A spin-3 Bose gas with collision energies 2, 3, 0, 1: bounds for all particle numbers

N bosons of spin f = 3 share one spatial mode, so each has 7 states. With n_F the number of pairs of total spin F = 0, 2, 4, 6,
H = 2 n₀ + 3 n₂ + n₆.
Bound the ground-state energy E_N for every N, and the energy per pair e = lim 2E_N/N².

After allowing for any numerical error, bounds are rounded outwards (lower ones down, upper ones up).

The energy per pair is linear in the fractions x_F of pairs with each F, and any condensate bounds it from above. In one Zeeman state the x_F are squared Clebsch–Gordan coefficients, and the energies are about 1 for |3⟩, 0.5455 for |2⟩, 1.312 for |1⟩ and 1.290 for |0⟩. The lowest has x = (0, 0, 5/11, 6/11) and the energy 6/11. Among all superpositions of two Zeeman states, the following have the two lowest interior minima. The state √p |3⟩ + √(1 − p) |0⟩ has p² + (298/231) (1 − p)² + (4/11) p(1 − p), which is 3194/4895 ≤ 0.653 at p = 256/445. The state √p |3⟩ + √(1 − p) |1⟩ has p² + (101/77) (1 − p)² + (10/11) p(1 − p), which is 26/33 ≤ 0.788 at p = 11/18. A search over all 7 amplitudes finds nothing below the best of these, so e ≤ 0.546, with x ≈ (0, 0, 0.455, 0.545).

For k = 1, …, 6, the rank-k multipole's square, N + 2 Σ R_k(F) n_F with the 6j symbol R_k(F) = 7{3 3 F; 3 3 k}, isn't negative. So G_k = Σ R_k(F) x_F ≥ −1/(N − 1), which tends to 0. Minimizing over the x_F under such conditions bounds e from below. Start from e ≥ 0 at x₄ = 1, and each time impose the violated one that gains most.
1. G₂ = (60 x₀ + 19 x₂ − 30 x₄ + 25 x₆)/60 is −0.5 there. Imposing G₂ ≥ 0 gives e ≥ 0.545, at x₄ = 5/11 and x₆ = 6/11. In its place, G₁ (which was −0.17) would give 0.181.
All 6 now hold. As Σ x_F = 1,
2 x₀ + 3 x₂ + x₆ = 6/11 + (12/11) G₂ + (4/11) x₀ + (116/55) x₂,
so for every N, (6/11) N(N − 1) − (12/11) N ≤ 2E_N ≤ (6/11) N(N − 1).

The two sides meet: e = 6/11, against a mean of 15/14 over all pair states. So the condensate |2⟩ is a global minimum, and any other also has G₂ = x₀ = x₂ = 0. Unrounded, the best condensate has G₁ ≈ 0.33, G₂ = 0, G₃ ≈ 0.17, G₄ ≈ 0.25, G₅ ≈ 0.12, G₆ ≈ 0.021.

At finite N, the bounds on E_N are:
N | ≥ (same certificate) | ≥ (linear program at this N) | ≤ (diagonalization) | ≤ (condensate)
8 | 10.9 | 10.9 | 13.1 | 15.3
9 | 14.7 | 14.7 | 17.2 | 19.7
12 | 29.4 | 29.4 | 32.8 | 36.0
16 | 56.7 | 56.7 | 61.1 | 65.5
24 | 137.4 | 137.4 | 144.1 | 150.6